Three lower bounds compared for a sech-type well in four-dimensional hyperbolic space

(a) A particle in four-dimensional hyperbolic space of curvature −1 has H = −∇² + V with V = −sech²r − 20 sech⁴r (ħ²/2m = 1), where r is the distance from a fixed point. E₀ is its lowest energy. Bound E₀ by a solvable potential, by a factorization and by Temple's inequality.
(b) As in (a), with V = −4 sech²r − 20 sech⁴r.

Bounds are rounded outwards (lower ones down, upper ones up), and energy variances are rounded up. Gaps, percentages and ratios of misses come from the rounded numbers as printed.

(a) The ground state has no node, so work among radial states. Here ∇²ψ = ψ″ + 3ψ′ coth r, with weight sinh³r. Put y = sech²r ∈ (0, 1], so that y′ = −2y tanh r, tanh²r = 1 − y and V = −y − 20y².

The Pöschl–Teller potential V₀ = −20y has levels eₙ = 9/4 − (5/2 − 2n)² for n < 5/4, and a continuum from 9/4. Since
  V − V₀ + 1 = 1 + 19y − 20y² = (1 − y)(1 + 20y) ≥ 0
min–max gives E₀ ≥ −4 − 1 = −5.

For real W(r), integrating ‖ψ′ + Wψ‖² by parts gives H = A†A + U, with A = d/dr + W and U = V + div W − W², where div W = W′ + 3W coth r. As A†A ≥ 0, E₀ ≥ inf U, and a number lies under U if the difference can be written with no negative term. With W = (a + by) tanh r, U = 3a − a² + (a² − 2ab + a + b − 1)y + (2ab − b² + 3b − 20)y² + b²y³, and inf U is largest near a = 3.21 and b = 1.98. For W = (16/5 + 2y) tanh r,
  div W = 48/5 + 26y/5 + 6y² and W² = 256/25 + 64y/25 − 44y²/5 − 4y³
  U = −16/25 + 41y/25 − 26y²/5 + 4y³
  U + 463/675 = 31/675 + 41y/25 − 26y²/5 + 4y³ = (y − 2/3)²(31/300 + 4y) + 3y²/100 ≥ 0
so E₀ ≥ −463/675 > −0.686.

Let E₁ be the bottom of the rest of the spectrum in this sector. The Pöschl–Teller potential V₀ = −546y/25 has levels eₙ = 9/4 − (27/10 − 2n)² for n < 27/20, and a continuum from 9/4. Since
  V − V₀ = 521y/25 − 20y² = y(521/25 − 20y) ≥ 0
min–max gives E₁ ≥ 44/25 > 5/3. If E₁ ≥ ρ, then (H − E₀)(H − ρ) ≥ 0, so a state of mean energy η < ρ and variance σ² gives Temple's bounds η − σ²/(ρ − η) ≤ E₀ ≤ η.

For ψ = (1 + y)φ with φ = (sech r)^(7/2), (H + 1)ψ = (−3/4 + 2y + 59y²/4 − 20y³)φ. Averaging over the normalized φ², ⟨yⁿ⁺¹⟩/⟨yⁿ⟩ = (n + 2)/(n + 4), so ⟨y⟩ = 1/2, ⟨y²⟩ = 3/10, ⟨y³⟩ = 1/5, ⟨y⁴⟩ = 1/7, ⟨y⁵⟩ = 3/28 and ⟨y⁶⟩ = 1/12. Then
  ‖ψ‖² = ⟨1 + 2y + y²⟩ = 1 + 1 + 3/10 = 23/10
  (ψ, (H + 1)ψ) = ⟨−3/4 + 5y/4 + 67y²/4 − 21y³/4 − 20y⁴⟩ = −3/4 + 5/8 + 201/40 − 21/20 − 20/7 = 139/140
  ‖(H + 1)ψ‖² = ⟨9/16 − 3y − 145y²/8 + 89y³ + 2201y⁴/16 − 590y⁵ + 400y⁶⟩ = 9/16 − 3/2 − 87/16 + 89/5 + 2201/112 − 885/14 + 100/3 = 287/240
so η = −1 + (139/140)/(23/10) = −183/322 and σ² = (287/240)/(23/10) − (139/322)² < 0.334. Thus E₀ ≥ −183/322 − 0.334/(5/3 + 183/322) > −0.718.

So −0.686 ≤ E₀ ≤ −0.568, a gap of 4.2% of the binding energy (2.84 below the continuum at 9/4). Numerically (uncertified) E₀ ≈ −0.5850. On the same scale the lower bounds −5.000, −0.686 and −0.718 miss it by 155%, 3.6% and 4.7%, and the upper by 0.60%. Here the factorization comes 0.133/0.101 ≈ 1.3 times closer than Temple's inequality.

(b) Put y = sech²r ∈ (0, 1], so that y′ = −2y tanh r, tanh²r = 1 − y and V = −4y − 20y².

The Pöschl–Teller potential V₀ = −99y/4 has levels eₙ = 9/4 − (3 − 2n)² for n < 3/2, and a continuum from 9/4. Since
  V − V₀ = 83y/4 − 20y² = y(83/4 − 20y) ≥ 0
min–max gives E₀ ≥ −27/4.

With W = (a + by) tanh r, U = 3a − a² + (a² − 2ab + a + b − 4)y + (2ab − b² + 3b − 20)y² + b²y³, and inf U is largest near a = 3.66 and b = 1.82. For W = (73/20 + 9y/5) tanh r,
  div W = 219/20 + 109y/20 + 27y²/5 and W² = 5329/400 − 73y/400 − 99y²/10 − 81y³/25
  U = −949/400 + 653y/400 − 47y²/10 + 81y³/25
  U + 73/30 = 73/1200 + 653y/400 − 47y²/10 + 81y³/25 = (y − 3/4)²(17/200 + 81y/25) + (3/40)(y − 5/12)² ≥ 0
so E₀ ≥ −73/30 > −2.434.

With the same comparison to V₀ = −99y/4, min–max gives E₁ ≥ 5/4.

For ψ = (1 + 2y)φ with φ = (sech r)^(7/2), (H + 2)ψ = (1/4 − 47y/4 + 87y²/2 − 40y³)φ. Averaging over the normalized φ², ⟨yⁿ⁺¹⟩/⟨yⁿ⟩ = (n + 2)/(n + 4), so ⟨y⟩ = 1/2, ⟨y²⟩ = 3/10, ⟨y³⟩ = 1/5, ⟨y⁴⟩ = 1/7, ⟨y⁵⟩ = 3/28 and ⟨y⁶⟩ = 1/12. Then
  ‖ψ‖² = ⟨1 + 4y + 4y²⟩ = 1 + 2 + 6/5 = 21/5
  (ψ, (H + 2)ψ) = ⟨1/4 − 45y/4 + 20y² + 47y³ − 80y⁴⟩ = 1/4 − 45/8 + 6 + 47/5 − 80/7 = −393/280
  ‖(H + 2)ψ‖² = ⟨1/16 − 47y/8 + 2557y²/16 − 4169y³/4 + 11329y⁴/4 − 3480y⁵ + 1600y⁶⟩ = 1/16 − 47/16 + 7671/160 − 4169/20 + 11329/28 − 2610/7 + 400/3 = 817/480
so η = −2 + (−393/280)/(21/5) = −915/392 and σ² = (817/480)/(21/5) − (131/392)² < 0.294. Thus E₀ ≥ −915/392 − 0.294/(5/4 + 915/392) > −2.417.

So −2.417 ≤ E₀ ≤ −2.334, a gap of 1.8% of the binding energy (4.60 below the continuum at 9/4). Numerically (uncertified) E₀ ≈ −2.3469. On the same scale the lower bounds −6.750, −2.434 and −2.417 miss it by 96%, 1.9% and 1.5%, and the upper by 0.28%. Here Temple's inequality comes 0.0871/0.0701 ≈ 1.2 times closer than the factorization.